Anisotropic three-photon Rabi model with a Kerr term: lowest level of a sector

A doublet (σz = ±1, σ₊ = σ₋† = |↑⟩⟨↓|) couples to an untruncated oscillator a. In units of a's quantum,
H = a†a + 2.5σz + 0.05a†²a² + 0.02(a³σ₊ + a†³σ₋) + 0.1(a†³σ₊ + a³σ₋).
Enclose the lowest energy E among the states that H connects to |1,↓⟩ (one quantum).

Bounds are rounded outwards (lower ones down, upper ones up). Gaps, misses and percentage errors come from the printed numbers.

a³σ₊ annihilates |1,↓⟩, and a†³σ₊ and a†³σ₋ alternately generate |1,↓⟩, |4,↑⟩, |7,↓⟩, |10,↑⟩, |13,↓⟩, …. In this chain d(n) = ⟨n|H|n⟩ and β(n) = ⟨n−1|H|n⟩², counting sites from 0.
|6j+1,↓⟩: d(2j) = (6j+1) − 2.5 + 0.05(6j+1)(6j) = 1.8j² + 6.3j − 1.5, β(2j) = 0.0004(6j+1)(6j)(6j−1).
|6j+4,↑⟩: d(2j+1) = (6j+4) + 2.5 + 0.05(6j+4)(6j+3) = 1.8j² + 8.1j + 7.1, β(2j+1) = 0.01(6j+4)(6j+3)(6j+2).
Thus d = −1.5, 7.1, 6.6, 17, 18.3, 30.5, 33.6, 47.6, … and β = 0, 0.24, 0.084, 7.2, 0.6864, 33.6, 2.3256, 92.4, ….

For any weight q > 0, a link can lower the energy by at most qψ(n)² + (β/q)ψ(n−1)², by a completed square. So H ≥ diag R, with R(n) = d(n) − q(n) − β(n+1)/q(n+1) and q(0) = 0. The weights q(2j) = 0.05(6j+1)(6j) and q(2j+1) = 0.05(6j+4)(6j+3) give
R(2j) = 1.8j² + 6.3j − 1.5 − 0.05(6j+1)(6j) − 0.2(6j+2) = 4.8j − 1.9,
R(2j+1) = 1.8j² + 8.1j + 7.1 − 0.05(6j+4)(6j+3) − 0.008(6j+5) = 5.952j + 6.46.
So R = −1.9, 6.46, 2.9, 12.412, 7.7, … and E ≥ R(0) = −1.9.

Now keep sites 0 to 3 exact. Beyond site 3, R(n) ≥ R(4) = 7.7 ≥ x = −1.528, so there the pivots of H − x, eliminated inwards by p(n) = d(n) − x − β(n+1)/p(n+1), are at least q(n). From q(4) = 7.8, rounding down:
p(3): 18.528 − 0.6864/7.8 → 18.44
p(2): 8.128 − 7.2/18.44 → 7.7375
p(1): 8.628 − 0.084/7.7375 → 8.6171
p(0): 0.028 − 0.24/8.6171 → 0.0001
All are positive, so E ≥ −1.528. The state ψ = (50, −3) has Σψ² = 2509 and Σdψ² = −3750 + 63.9 = −3686.1, and the links subtract 2(150√0.24) ≥ 146.96, so ⟨H⟩ ≤ (−3686.1 − 146.96)/2509 ≤ −1.5277.

The coupling lowers the level by S = d(0) − E ≈ 0.0279. Each row is a separate certificate, whose pivots keep more digits than the worked ones.
last site kept | lower (pivots) | upper (chain cut there) | gap/S | time
1 | −1.52795 | −1.52781 | 0.0050 | 4 ms
2 | −1.5278585 | −1.5278502 | 3.0e-4 | 4 ms
3 | −1.5278519350 | −1.5278519265 | 3.0e-7 | 7 ms

The bound −1.9 misses by 1334% of S, of which 7.2% is ⟨R⟩ − R(0) and 92.8% the dropped squares. Uncertified, ⟨a†a⟩ ≈ 1.01 and ⟨σz⟩ ≈ −0.994.

Second-order perturbation theory about site 0 gives −1.5 − 0.24/8.6 ≈ −1.52790698, which is too low by 0.20% of S. Fourth order adds (0.24/8.6²)(0.24/8.6 − 0.084/8.1) ≈ 0.00005691, and the sum, −1.52785007, is too high by 0.0067% of S. Without the odd links (rotating-wave approximation) the lowest level is the unpaired |1,↓⟩, at −1.5, which is too high by 100% of S.

With the couplings scaled by λ, new round weights, and the miss and S taken from each row's upper bound:
λ | bound from the least R | E | its miss/S
0.25 | −1.52500 | [−1.50175, −1.50174] | 1337%
0.5 | −1.60000 | [−1.50698, −1.50697] | 1335%
1.5 | −2.4000 | [−1.5626, −1.5625] | 1340%
2 | −3.100 | [−1.611, −1.610] | 1355%
3 | −7.968 | [−1.749, −1.748] | 2508%